Bounds on the lowest ²B₂ and ⁴B₂ levels of BHe₂⁶⁺ (isosceles triangle with apex angle 150°, R = 0.8 bohr)

Three electrons move in the continuum around fixed nuclei: He(1) and He(2) are each a distance R from B, at an angle of 150°, where R = 0.8. In atomic units Ĥ = h₁ + h₂ + h₃ + 1/r₁₂ + 1/r₁₃ + 1/r₂₃, with h = −∇²/2 − 2/r_He(1) − 5/r_B − 2/r_He(2). Energies omit the nuclear repulsion, 2·10/0.8 + 4/1.5455 ≈ 27.588. The point group is C2v, with He(1) at (0, 0.77, −0.12), B at (0, 0, 0.09) and He(2) at (0, −0.77, −0.12). In each of the sectors ²B₂ (transforming like y) and ⁴B₂, the levels are E₀ ≤ E₁ ≤ …, with each multiplet counted once. Enclose E₀.

Bounds are rounded outwards (lower ones and ρ down, upper ones up). Percentage gaps come from the printed numbers.

The simplest bound unites the centres. With the hydrogen-like g_A = −∇²/2 − 9/r_A, h = (2/9)g_He(1) + (5/9)g_B + (2/9)g_He(2), so dropping the repulsion and filling each g's shells gives at least −91.125 for doublets (1s² 2s) and −60.75 for quartets (1s 2s 2p). The states of h below −1.96 are counted by the eigenvalues above 1 of its Birman–Schwinger kernel. Expanding that in 1950 Sturmians, with a bound on the rest, shows that eigenvalue number 31 is at most 0.958, so there are only 30: 13×a₁ + 7×b₂ + 7×b₁ + 3×a₂. Gaussian orbitals |i⟩ approximate those, and 2×b₂ + 6×a₁ + 3×b₁ + a₂ more allow for correlation. Bounds on their residuals prove h ≥ Σ eᵢ|i⟩⟨i| − 1.96(1 − P), where P projects on all 42. These are the main ones used below, with their radius about the centre of charge, their mean inverse distance from each kind of centre (which shows where they sit) and their e:

orbital | √⟨r²⟩ | ⟨1/r_He(1)⟩ | ⟨1/r_B⟩ | e
1a₁ | 0.357 | 1.27 | 4.98 | −17.530
1b₂ | 0.833 | 1.71 | 1.48 | −8.980
2a₁ | 0.915 | 1.53 | 1.65 | −8.002
1b₁ | 0.872 | 1.01 | 1.51 | −6.970
3a₁ | 0.95 | 1.01 | 1.50 | −6.780
4a₁ | 1.2 | 1.06 | 1.03 | −4.968
2b₂ | 1.3 | 0.94 | 0.96 | −4.460
1a₂ | 1.4 | 0.89 | 0.89 | −4.337
3b₂ | 1.7 | 0.80 | 0.83 | −4.047
5a₁ | 1.5 | 0.72 | 0.84 | −3.893
4b₂ | 1.9 | 0.76 | 0.67 | −2.822

Without repulsion a configuration has its bare energy, the sum of its e. Bazley's projection restores part of the repulsion: by Cauchy–Schwarz, 1/r₁₂ is at least the operator that is (Q r₁₂ Q)⁻¹ on a set Q of orbital pairs and 0 elsewhere. One use of it is to split Ĥ into pairs, as half the sum of hᵢ + hⱼ + 2/rᵢⱼ. Each term is then above −24.070 (³B₂) as a triplet and −29.832 (¹A₁) as a singlet. That gives (3/4)(−24.070 − 29.832) ≥ −40.427 for doublets, which have on average 3/2 pairs of each kind, and (3/2)(−24.070) ≥ −36.105 for quartets, whose three pairs are all triplets. With the three projected repulsions kept together, a state with an electron outside P is only known to lie above the other two electrons' bound plus that electron's −1.96. That is a ceiling on the bounds, at −32.359 − 1.96 = −34.319 for doublets and −25.267 − 1.96 = −27.227 for quartets. With all pairs in Q, the sectors with the lowest bounds are:

sector | lowest configuration | bare | configurations | E₀ ≥
²B₂ | (1a₁)² 1b₂ | −17.530 − 17.530 − 8.980 = −44.040 | 6053 | −38.835
²A₁ | (1a₁)² 2a₁ | −17.530 − 17.530 − 8.002 = −43.062 | 6743 | −37.985
²B₁ | (1a₁)² 1b₁ | −17.530 − 17.530 − 6.970 = −42.030 | 6278 | −36.865
²A₂ | (1a₁)² 1a₂ | −17.530 − 17.530 − 4.337 = −39.397 | 5608 | −35.102
⁴B₂ | 1a₁ 1b₂ 2a₁ | −17.530 − 8.980 − 8.002 = −34.512 | 2842 | −31.341
⁴A₂ | 1a₁ 1b₂ 1b₁ | −17.530 − 8.980 − 6.970 = −33.480 | 2722 | −30.069
⁴B₁ | 1a₁ 2a₁ 1b₁ | −17.530 − 8.002 − 6.970 = −32.502 | 2934 | −29.244
⁴A₁ | 1a₁ 2a₁ 3a₁ | −17.530 − 8.002 − 6.780 = −32.312 | 2982 | −29.133

The next bare energies in ²B₂ are (1a₁)² 2b₂ at −39.520, (1a₁)² 3b₂ at −39.107 and (1a₁)² 4b₂ at −37.882. The next bare energies in ⁴B₂ are 1a₁ 1b₂ 3a₁ at −33.290, 1a₁ 1b₂ 4a₁ at −31.478 and 1a₁ 1b₂ 5a₁ at −30.403. With Q limited to pairs of the lowest orbitals (41 s in all), the ceiling and the first two levels' bounds are:

orbitals | ²B₂ ceiling | E₀ ≥ | E₁ ≥ | ⁴B₂ ceiling | E₀ ≥ | E₁ ≥
2 | −34.736 | −39.448 | −37.237 | −27.493 | −33.389 | −32.167
3 | −34.652 | −39.345 | −37.153 | −27.330 | −32.151 | −31.589
4 | −34.647 | −39.340 | −37.148 | −27.330 | −32.151 | −31.589
6 | −34.619 | −39.303 | −37.120 | −27.325 | −31.582 | −30.226
9 | −34.615 | −39.232 | −35.524 | −27.288 | −31.526 | −30.166
13 | −34.596 | −39.211 | −35.502 | −27.287 | −31.497 | −30.153
30 | −34.570 | −39.162 | −35.447 | −27.273 | −31.464 | −30.088
36 | −34.535 | −39.064 | −35.375 | −27.243 | −31.409 | −30.030
42 | −34.319 | −38.835 | −35.154 | −27.227 | −31.341 | −29.965

For a normalized ψ of K symmetrized correlated Gaussians, λ = ⟨Ĥ⟩ is an upper bound and r = (Ĥ − λ)ψ is the residual. If λ < ρ ≤ E₁, then (Ĥ − E₀)(Ĥ − ρ) ≥ 0, which gives Temple's E₀ ≥ λ − ‖r‖²/(ρ − λ). Even with half its kinetic energy, h is certified to stay above −32. So with T the electrons' kinetic energy and any s > 0, Ĥ + c ≥ (T + s)/2 for c = 96 + s/2. Dividing the product by Ĥ + c discounts the residual's short wavelengths, and gives the weighted bound E₀ ≥ λ − μ(ρ + c)/(ρ − λ) for a certified μ ≥ 2⟨r|(T + s)⁻¹|r⟩. Both norms are rounded up far enough to cover the rounding of λ.

²B₂ has ρ = −35.16, s = 20 and c = 106:

K | λ | ‖r‖² | μ | Temple's bound | weighted bound | seconds
2 | −37.625 | 306 | 1.37 | −161.8 | −76.997 | 0.1
4 | −38.118 | 211 | 0.553 | −109.5 | −51.362 | 0.3
8 | −38.363 | 148 | 0.230 | −84.6 | −43.450 | 0.8
16 | −38.456 | 104 | 0.0934 | −70.1 | −40.464 | 2.2
32 | −38.490 | 57.6 | 0.0254 | −55.8 | −39.031 | 6.4
64 | −38.500 | 27.9 | 0.00651 | −46.86 | −38.639 | 22
128 | −38.5030 | 14.5 | 0.00129 | −42.85 | −38.5304 | 85

In the last row ρ − λ = 3.3430, so the weighted bound subtracts 0.00129·70.84/3.3430 ≤ 0.0274.

⁴B₂ has ρ = −29.965, s = 20 and c = 106:

K | λ | ‖r‖² | μ | Temple's bound | weighted bound | seconds
2 | −30.349 | 221 | 1.20 | −605.9 | −267.959 | 0.2
4 | −30.860 | 156 | 0.441 | −205.2 | −68.326 | 0.4
8 | −31.126 | 111 | 0.202 | −126.8 | −44.356 | 0.9
16 | −31.224 | 77.9 | 0.0878 | −93.1 | −36.527 | 2.2
32 | −31.260 | 46.2 | 0.0246 | −67.0 | −32.705 | 7.0
64 | −31.271 | 21.2 | 0.00620 | −47.6 | −31.632 | 24
128 | −31.2745 | 12.3 | 0.00148 | −40.67 | −31.3605 | 91

In the last row ρ − λ = 1.3095, so the weighted bound subtracts 0.00148·76.035/1.3095 ≤ 0.0860.

Here are the lower bounds together. In brackets is each one's gap to the best upper bound, relative to the ionization energy (the ion's ground energy, from a separate trial function, less this level's upper bound: −32.095 + 38.503 = 6.408 for ²B₂) and the mean electron repulsion (3.097 for ⁴B₂).

method | ²B₂ | ⁴B₂
united centres | −91.125 (821%) | −60.75 (952%)
bare | −44.040 (86%) | −34.512 (105%)
pairs | −40.427 (30%) | −36.105 (156%)
Bazley, 42 orbitals | −38.835 (5.2%) | −31.341 (2.1%)
Temple | −42.85 (68%) | −40.67 (303%)
weighted | −38.5304 (0.43%) | −31.3605 (2.8%)
E₀ ∈ | [−38.5304, −38.5030] | [−31.341, −31.2745]

⁴B₂ − ²B₂ is in [7.1620, 7.2559], and the first row whose bound on ⁴B₂ proves that order is "bare". Adding at least 27.588 for the centres puts ²B₂ above −10.943, at least 13.029 above separated ground-state B³⁺ + He⁺ + He²⁺ (at most −(5 − 5/16)² − 2 ≤ −23.972, by a screened 1s² trial function). Adding at least 27.588 for the centres puts ⁴B₂ above −3.753, at least 12.747 above separated ground-state B⁴⁺ + He⁺ + He⁺ (−25/2 − 2 − 2 = −16.5). The lowest doublet is ²B₂, as the same methods give ²A₁ ≥ −37.985, ²B₁ ≥ −36.865 and ²A₂ ≥ −35.102. The lowest quartet is ⁴B₂, as the same methods give ⁴A₂ ≥ −30.069, ⁴B₁ ≥ −29.244 and ⁴A₁ ≥ −29.133. The last trial functions have these means, which are not bounds (Σ runs over the electrons or their pairs, and equivalent centres are averaged):

state | kinetic energy | r₁₂ | Σ1/rᵢⱼ | Σ1/r_He(1) | Σ1/r_B
²B₂ | 25.989 | 0.810 | 5.202 | 4.210 | 10.571
⁴B₂ | 22.558 | 1.17 | 3.097 | 4.453 | 7.823